Zero-point energy of ²³Na²⁰⁸Pb from local energies

The ²Π state of ²³Na²⁰⁸Pb, not rotating and with electron spin ignored, is modelled in cm⁻¹ on the whole line by

H = −0.645 d²/dx² + V, V = 10450y² + 200y³ + 700y⁴, y = 1 − e⁻ˣ < 1.

Here x = 0.89(r − 3.098) for a bond length r in Å, and the reduced mass 20.701 u gives the kinetic coefficient K = 0.645. V was fitted to B3LYP/def2-TZVPP energies from 2.74 to 3.63 Å (rms error 0.4 cm⁻¹ about its unrounded minimum) and made to keep a single well outside that range; the rounded numbers define H.

Enclose the lowest eigenvalue E₀, and test the spectroscopic formulas for ²³Na²⁰⁸Pb against it. All claims are about this model, not about experiment.

Bounds, including any figure marked "at least", are rounded outwards (lower ones down, upper ones up). Slacks and percentages come from the printed numbers.

Expanding, V = 10450(x² − 0.9809x³ + 0.6216x⁴ + …). Perturbation theory then gives levels Y₀₀ + ωₑ(v + ½) − ωₑxₑ(v + ½)², with ωₑ = 2√(0.645·10450) = 164.198051, ωₑxₑ = 0.562118 and Dunham's constant Y₀₀ = 0.014607.

A Morse curve D(y − η)² has levels (2v + 1)√(KD)(1 − η) − K(v + ½)². With D = 10442 and η = −4.3×10⁻⁵, V minus that curve is about −1.931×10⁻⁵ − 0.898y + 8y² + 200y³ + 700y⁴, which is at least −0.015 (lowest at y = 0.027). So

E₀ ≥ √(0.645·10442)·1.000043 − 0.645/4 − 0.015 ≥ 81.894.

For A = d/dx + W(y), H = K A†A + U with U = V − KW² + K(1 − y)dW/dy, so E₀ ≥ min U. A linear W repeats the Morse comparison. A term wy² in W would cancel the 200y³ at w ≈ 1.22, and keeps U bounded below for |w| < √(700/0.645) = 32.9. Take

W = −0.49044 + 127.31y + 1.22y²,
U ≈ 81.9598 + 0.003762y − 4.856y² − 0.3605y³ + 699y⁴.

U has minima 81.9512 at y = −0.059 and 81.9515 at y = 0.059, so E₀ ≥ 81.951. That removes 72% of the Morse bound's slack. It is still 0.022 under the best upper bound below, 81.9729987. In an uncertified grid solution the discarded K⟨A†A⟩ accounts for 1.7×10⁻⁵ cm⁻¹, and the rest is the mean of U above the bound.

From above, take φ = exp(−126.91x − 127.4e⁻ˣ). Integrating by parts, 254.8⟨yⁿ⁺¹⟩ = (0.98 − n)⟨yⁿ⟩ + n⟨yⁿ⁻¹⟩, so ⟨y⟩ = 0.003846, ⟨y²⟩ = 0.00392434489, ⟨y³⟩ = 1.4480×10⁻⁵ and ⟨y⁴⟩ = 4.60902×10⁻⁵. The kinetic energy is 0.645·126.91/2, and

E₀ ≤ ⟨H⟩ ≈ 40.9284750 + 41.0094041 + 0.0028960 + 0.0322631, at most 81.973039.

The local energy Hφ/φ ≈ 82.018 − 1.643y − 18.84y² + 200y³ + 700y⁴ has variance σ² = 0.016468. Also V ≥ 10450(y + 0.0001)² − 0.1, which puts E₁ above 244.7. Temple's inequality, E₀ ≥ ⟨H⟩ − σ²/(E₁ − ⟨H⟩), then lowers ⟨H⟩ by 0.016468/(244.7 − 81.973039) ≈ 0.0001012, to E₀ ≥ 81.972936.

Now multiply φ by a polynomial F(y). Any positive ψ gives Barta's bound E₀ ≥ min Hψ/ψ, which is the factorization with W = −ψ′/ψ; a linear program chooses F for it. Temple's bound uses the F of lowest energy (Ritz's). Each slack is the distance below 81.9729987, relative to the anharmonic shift |E₀ − ωₑ/2| = 0.126.

degree ≤ | Barta | slack | Temple | slack | Ritz (upper) | time
0 | 80.85 | 891% | 81.972936 | 0.050% | 81.973039 | 200 ms
2 | 81.908 | 52% | 81.972942 | 0.045% | 81.973028 | 300 ms
4 | 81.946 | 21% | 81.9729982 | 0.00040% | 81.9729988 | 400 ms
6 | 81.97210 | 0.71% | 81.9729986 | 7.9×10⁻⁵% | 81.9729987 | 600 ms
8 | 81.972980 | 0.015% | 81.9729986 | 7.9×10⁻⁵% | 81.9729987 | 2.3 s

Barta's certificate for degree ≤ 6 is F = 1 + 0.000717y + 0.03566y² − 0.372y³ − 1.353y⁴ − 0.91y⁵ + 1.6y⁶. Its local energy dips to 81.972136 at y = −0.124, 81.972106 at y = −0.011 and 81.972104 at y = 0.096, while φ has an rms width of 0.063 in y. Sturm's theorem shows that neither F nor (H − 81.9721)(Fφ)/φ has a root with y ≤ 1.

Barta's bound passes Temple's for φ alone at degree 8. For ²³Na²⁰⁸Pb the best enclosure is 81.9729986 ≤ E₀ ≤ 81.9729987 cm⁻¹. Hence ωₑ/2 = 82.099 is too high by at least 0.12, ωₑ/2 − ωₑxₑ/4 = 81.9585 is too low by at least 0.014 and ωₑ/2 − ωₑxₑ/4 + Y₀₀ = 81.973103 is too high by at least 0.00010.

Gaps and ratios use the printed bounds unless stated. Intermediate decimals and uncertified values are each rounded from full precision, but the tested formulas use the printed constants. The final lower bound is the table's at degree 6, and the worked certificates are lower rungs.